The mean square radius and mean inverse radius of the relative motion of two trapped electrons, for l = 1

One particle moves in the 3D continuum with H = −½∇² + V, where V = 1/(2r) + r²/2. Its lowest state with angular momentum l = 1 is ψ, with energy E₀. Enclose the mean square radius ⟨r²⟩ and the mean inverse radius ⟨1/r⟩, using trial functions that are r exp(−κr) times a polynomial of n terms. Bounds are rounded outwards. Widths are taken from the printed bounds; other table entries, intermediate steps and diagnostics use unrounded values.

The bound τ is rounded up, except where it multiplies another number. The table's energies E are rounded up too.

Dropping the repulsion leaves an oscillator, so the second l = 1 level is at least β = 9/2.

Take the radial trial function φ = (1 + 10r)g, with g = r exp(−9r/4). Averages over the density g²r² are [rᵏ] = (k + 4)!/(24×(9/2)ᵏ). Hφ = hg, with h = −15/r + 2239/32 − 405r/16 + r²/2 + 5r³. The squared norm is 1 + 200/9 + 4000/27 = 4627/27, while [(1 + 10r)h] = −135/8 − 2561/32 + 26975/36 − 10105/27 + 5600/243 + 448000/2187 = 35414153/69984 ≈ 506.032 and [h²] ≈ 1565.78. So E ≈ 2.9529, which before rounding leaves the variance σ² ≈ 0.41743. By Temple and Eckart, φ's angle to ψ has tan θ ≤ τ = σ/(β − E) = 0.64609/1.5471 ≈ 0.4176.

A small angle alone does not bound an unbounded A. But expanding ⟨ψ|A|φ⟩ about either state shows that their means differ by at most τ(Δ + Δ_ψ), where Δ and Δ_ψ are the standard deviations of A in φ and ψ. For A = r², φ has ⟨A⟩ = 1000040/374787 ≈ 2.668 and ⟨A²⟩ ≈ 11.605, so Δ = 2.118. The gap limits ψ's spread: Aψ's excited part has the energy ½⟨A′²⟩, so Δ_ψ² ≤ ⟨A′²⟩/(2(β − E)) = 1.293⟨r²⟩. The unknown X = ⟨r²⟩ then obeys X ≤ 3.553 + 0.4748√X, so X ≤ 4.568. From below, A ≥ 0 is enough (Weinhold): ⟨A⟩ ≥ ⟨ψ|A|φ⟩²/2.668 ≥ (2.668 − 0.4176×2.118)²/(2.668(1 + τ²)) ≈ 1.015.

For A = 1/r, φ has ⟨A⟩ = 28563/37016 ≈ 0.7716 and ⟨A²⟩ = 53649/74032, so Δ = 0.3595. As V ≥ 0, the kinetic energy obeys T ≤ H, and Hardy's 1/r² ≤ 8T/9 gives Δ_ψ² ≤ 2.625 − ⟨A⟩² ≤ 1.564², with the lower bound found next. So ⟨A⟩ ≤ 0.7716 + 0.4176×(0.3595 + 1.564) ≈ 1.575. From below, A ≥ 0 is enough (Weinhold): ⟨A⟩ ≥ ⟨ψ|A|φ⟩²/0.7716 ≥ (0.7716 − 0.4176×0.3595)²/(0.7716(1 + τ²)) ≈ 0.4262.

Each row takes the round κ with the least τ, in a range set by a numerical estimate of ⟨r⟩, with round coefficients up to n = 2 and Ritz vectors beyond, all evaluated in exact rationals. The times leave out the search:
n | κ | ms | E | σ | τ | ⟨r²⟩ in φ | in ψ | ⟨1/r⟩ in φ | in ψ
1 | 3/2 | 0.5 | 3.16667 | 1.34 | 1.01 | 3.333 | [0.0, 10.5] | 0.7500 | [0.06, 2.87]
2 | 9/4 | 1 | 2.95286 | 0.646 | 0.418 | 2.668 | [1.01, 4.57] | 0.7716 | [0.42, 1.58]
3 | 8/3 | 1 | 2.90378 | 0.422 | 0.265 | 2.869 | [1.75, 4.01] | 0.7179 | [0.52, 1.20]
4 | 10/3 | 2 | 2.87628 | 0.216 | 0.134 | 2.746 | [2.24, 3.26] | 0.7186 | [0.630, 0.954]
6 | 10/3 | 2 | 2.86793 | 0.0709 | 0.0435 | 2.691 | [2.54, 2.85] | 0.7187 | [0.692, 0.794]
8 | 10/3 | 3 | 2.86760 | 0.0192 | 0.0118 | 2.688 | [2.649, 2.730] | 0.7187 | [0.711, 0.739]
12 | 7/2 | 5 | 2.86757 | 0.00148 | 0.000908 | 2.6879 | [2.6848, 2.6911] | 0.7187 | [0.7181, 0.7203]

The last intervals are 0.23% and 0.31% of their middles wide. Finite differences (uncertified) give ⟨r²⟩ = 2.688 and ⟨1/r⟩ = 0.7187, and the rest of the spectrum from 4.83, so β keeps 83% of the gap. The worked φ's true tan θ is 0.14, against 0.42. For ⟨r²⟩, the true Δ_ψ is 1.65, against the last row's bound of 1.82.